A ±J spin glass on the simple cubic lattice, repeating every 27 sites

The infinite simple cubic lattice consists of the integer points (x, y, z), with metric R² = x² + y² + z². Spins σ = ±1 have H = −Σ J σσ′, with bonds on the pairs at R² = 1. The couplings have periods (3,0,0), (0,3,0) and (0,0,3). A cell's sites are a (0,0,0), b (1,0,0), c (2,0,0), d (0,1,0), e (1,1,0), f (2,1,0), g (0,2,0), h (1,2,0), i (2,2,0), j (0,0,1), k (1,0,1), l (2,0,1), m (0,1,1), n (1,1,1), o (2,1,1), p (0,2,1), q (1,2,1), r (2,2,1), s (0,0,2), t (1,0,2), u (2,0,2), v (0,1,2), w (1,1,2), x (2,1,2), y (0,2,2), z (1,2,2), A (2,2,2). Two letters name a bond, which may cross into the next cell. Unless listed, J = 1.

Sample 1: J = −1 on ac, bh, cl, cu, ew, fi, fx, gi, hq, jl, lo, lu, mn, mo, mp, mv, nq, ox, pr, py, qz, sv, sy, ux, wx, wz, yA, zA.
Sample 2: J = −1 on ad, aj, as, bk, bt, ci, cu, gi, hz, jl, js, lo, mn, no, nq, ox, pq, tw, ux.
Sample 3: J = −1 on aj, bc, be, bh, cf, ci, cu, dv, ef, eh, en, gh, gi, hz, jk, lr, mp, mv, nq, nw, py, rA, sv, sy, tz, vy, yz.
Sample 4: J = −1 on aj, dm, fi, gh, kq, no, qz, tz, vx.

Bound each sample's ground-state energy per cell, E₀, over all configurations of the infinite lattice.

Per cell, E = −S + 2W, where S is the sum of the strengths |J|, and W is that sum over the broken (positive) terms. A loop with a negative product of J is frustrated: it must break a bond. If such loops are weighted so that those through each term add to at most its strength, their total weight is at most W. Those tried here repeat no letter, and loops must close in the infinite lattice.

Sample 1 has S = 81. Its shortest candidates have 4 terms (abhg, acfd, aclj, advs, agys, bcih, bclk, bcut, bewt, bhzt, cfxu, ciAu, cirl, denm, dewv, dfom, dfxv, dgpm, efih, efxw, firo, ghqp, hiAz, hirq, jknm, jlom, klon, klut, kqzt, lrAu, mnqp, morp, moxv, mpyv, norq, nqzw, orAx, prAy, stwv, stzy, tuAz, vwzy, vxAy, wxAz), and the best weights give W ≥ 63/4. Allowing up to 6 terms (346 candidates) gives 17.
The certificate puts weight 1 on jmoxus; 1/2 on advs, agys, aclj, acfd, bewt, bcut, ciAu, denm, dfxv, efih, firo, ghqp, hiAz, kqzt, klut, klon, lrAu, mpyv, mnqp, nqzw, prAy, stwv, stzy, vxAy, wxAz, abhzyg, bhgpjk, bcfxwe, cirpjl, denwvm, eforqh, knolrq. So E₀ ≥ −81 + 2·17 = −47.
Setting σ = +1 only on i, l, m, q, r, x, A, and reversing all spins with each step of (0,3,0), breaks ac, ag, cu, dm, ew, hi, jm, jp, kl, lr, or, pq, py, sv, tz, vx, wz, so W = 17 and E₀ = −47. The shortest loops proved 93% of W. A ground state can break terms with spare strength only at zero density, and here these are ab, aj, bk, dg, gi, jk.

Sample 2 has S = 81. Its shortest candidates have 4 terms (abed, acfd, agpj, agys, bcih, bclk, benk, bhqk, cfol, cirl, denm, dfig, efon, ehqn, ehzw, ghqp, ghzy, giAy, girp, hiAz, jknm, jkqp, jkts, jlrp, jmvs, jpys, knwt, loxu, mnqp, mnwv, moxv, nqzw, orAx, pqzy, stwv, suxv), and the best weights give W ≥ 13. Breaking ad, as, bh, cl, en, gi, hz, jk, jp, nw, ox, pq, sv in every cell would pay for these, but gives abktsj no break. Allowing up to 6 terms (326 candidates) gives 14.
The certificate puts weight 1 on agys, acfd, bclk, ehzw, efon, ghqp, jkts, jlrp, mnwv, orAx, suxv, abedmj, bhicut, dgiAyv. So E₀ ≥ −81 + 2·14 = −53.
Setting σ = +1 only on j, k, l, n, s, t, u, and reversing all spins with each step of (0,3,0), breaks ad, ag, bh, cl, en, gi, hz, jl, jm, js, nw, ox, pq, sv, so W = 14 and E₀ = −53. The shortest loops proved 93% of W. Strength is spare on fi, fx, ir, kn, kq, lo, lu, mo, mp, nq, py, qr, qz, tw, tz, uA, wx, yz, zA.

Sample 3 has S = 81. Its shortest candidates have 4 terms (abed, acfd, aclj, acus, admj, agpj, agys, bcih, bclk, bewt, bhqk, bhzt, cfol, denm, dewv, dfig, dfxv, dgpm, efxw, ehqn, ghqp, ghzy, giAy, girp, hiAz, jknm, jkqp, jkts, jlrp, klrq, knwt, kqzt, morp, moxv, norq, noxw, orAx, qrAz, stwv, stzy, suAy, suxv, tuAz, vxAy), and the best weights give W ≥ 31/2. Allowing up to 6 terms (352 candidates) gives 17.
The certificate puts weight 1 on stwv; 1/2 on admj, agpj, abed, acus, bhzt, bclk, dgpm, dfxv, dfig, ehqn, efxw, ghzy, giAy, jknm, jkqp, kqzt, moxv, qrAz, suAy, abcihg, aculjs, befclk, bhiAut, cfolri, dewzyv, ehqpmn, firqno, jlrpys, knwxut, lorAxu, morpyv, noxAzw. So E₀ ≥ −81 + 2·17 = −47.
Setting σ = −1 only on c, d, e, g, j, m, s, y, and reversing all spins with each step of (3,0,0) or (0,3,0), breaks ad, as, ci, cl, ew, gi, gp, hz, kq, mn, nq, nw, pr, rA, st, uA, vx, so W = 17 and E₀ = −47. The shortest loops proved 91% of W.

Sample 4 has S = 81. Its shortest candidates have 4 terms (abhg, abkj, aclj, agpj, bhqk, bhzt, dehg, denm, dfig, dfom, dfxv, dgpm, efih, efon, fiAx, firo, ghqp, ghzy, jkqp, klon, klrq, kqzt, moxv, norq, noxw, nqzw, pqzy, qrAz, stzy, suxv, tuAz, vxAy), and the best weights give W ≥ 9.
The certificate puts weight 1 on abhg, aclj, dfom, fiAx, klrq, noxw, pqzy, suxv, tuAz. So E₀ ≥ −81 + 2·9 = −63.
Setting σ = +1 on the whole cell breaks aj, dm, fi, gh, kq, no, qz, tz, vx, so W = 9 and E₀ = −63.

All this took 3 s.